Sobolev-type inequalities for a linear-plus-quartic potential on the line

(a) A particle on the line has H = −d²/dx² + V with V = x⁴ + |x| (ħ²/2m = 1). E₀ is its lowest energy. Bound E₀ from below by integrals over the classically allowed region.
(b) As in (a), with V = 2x⁴ + |x|.

Bounds are rounded outwards (lower ones down, upper ones up), and integrals are rounded up. Gaps and percentages come from the rounded numbers as printed.

(a) The ground state has no node, so work among even states. By symmetry all formulas are written for x > 0.

On the line, a well −v binds with energy at most κ², where κ^(2p − 1) = Cₚ∫vᵖ, C₁ = 1/2, C₂ = 3/16 and C₃ = 5/36 (Keller's sharp form of Sobolev's inequality). V increases, so with μ = V(R) it is at least μ − v, where v = μ − V on |x| < R and 0 elsewhere.

With x = Rs, μ − V = a(1 − s⁴) + b(1 − s), where a = R⁴ and b = R. With Iₚ = ∫vᵖ over (0, R), E₀ ≥ μ − (2CₚIₚ)^(2/(2p − 1)).

I₁ = R(4a/5 + b/2) = 4R⁵/5 + R²/2. At R = 0.8, with each term rounded up, that is at most 0.2622 + 0.32 = 0.5822, so E₀ ≥ 0.8⁴ + 0.8 − (0.5822)² > 0.870.

I₂ = R(32a²/45 + 14ab/15 + b²/3) = 32R⁹/45 + 14R⁶/15 + R³/3. At R = 1.2, with each term rounded up, that is at most 3.67 + 2.787 + 0.576 = 7.033, so E₀ ≥ 1.2⁴ + 1.2 − ((3/8)·7.033)^(2/3) > 1.364.

I₃ = R(128a³/195 + 4a²b/3 + 34ab²/35 + b³/4) = 128R¹³/195 + 4R¹⁰/3 + 34R⁷/35 + R⁴/4. At R = 1.4, with each term rounded up, that is at most 52.2 + 38.6 + 10.3 + 1 = 102.1, so E₀ ≥ 1.4⁴ + 1.4 − ((5/18)·102.1)^(2/5) > 1.430.

Upper bound. The mean energy of any trial state is at least E₀. The state ψ = e^(−a²x²/2) has ⟨xⁿ⁺²⟩/⟨xⁿ⟩ = (n + 1)/(2a²) and ⟨x⟩ = 1/(√π·a), and kinetic energy a²/2. So ⟨H⟩ = a²/2 + 3/(4a⁴) + 1/(√π·a), which has a minimum near a = 1.27, and a = 5/4 gives E₀ ≤ 25/32 + 192/625 + 4/(5√π) < 1.540.

So 1.430 ≤ E₀ ≤ 1.540, a gap of 7.2% of the zero-point energy. Numerically (uncertified) E₀ ≈ 1.5304. On the same scale the lower bounds 0.870, 1.364 and 1.430 miss it by 43%, 11% and 6.6%, and the upper by 0.63%.

(b) With x = Rs, μ − V = a(1 − s⁴) + b(1 − s), where a = 2R⁴ and b = R.

I₁ = R(4a/5 + b/2) = 8R⁵/5 + R²/2. At R = 0.7, with each term rounded up, that is at most 0.269 + 0.245 = 0.514, so E₀ ≥ 2·0.7⁴ + 0.7 − (0.514)² > 0.916.

I₂ = R(32a²/45 + 14ab/15 + b²/3) = 128R⁹/45 + 28R⁶/15 + R³/3. At R = 1.1, with each term rounded up, that is at most 6.71 + 3.31 + 0.45 = 10.47, so E₀ ≥ 2·1.1⁴ + 1.1 − ((3/8)·10.47)^(2/3) > 1.539.

I₃ = R(128a³/195 + 4a²b/3 + 34ab²/35 + b³/4) = 1024R¹³/195 + 16R¹⁰/3 + 68R⁷/35 + R⁴/4. At R = 1.2, with each term rounded up, that is at most 56.19 + 33.03 + 6.97 + 0.52 = 96.71, so E₀ ≥ 2·1.2⁴ + 1.2 − ((5/18)·96.71)^(2/5) > 1.617.

Upper bound. The state ψ = e^(−a²x²/2) has ⟨xⁿ⁺²⟩/⟨xⁿ⟩ = (n + 1)/(2a²) and ⟨x⟩ = 1/(√π·a), and kinetic energy a²/2. So ⟨H⟩ = a²/2 + 3/(2a⁴) + 1/(√π·a), which has a minimum near a = 1.40, and a = 7/5 gives E₀ ≤ 49/50 + 1875/4802 + 5/(7√π) < 1.774.

So 1.617 ≤ E₀ ≤ 1.774, a gap of 8.9% of the zero-point energy. Numerically (uncertified) E₀ ≈ 1.7591. On the same scale the lower bounds 0.916, 1.539 and 1.617 miss it by 48%, 13% and 8.1%, and the upper by 0.85%.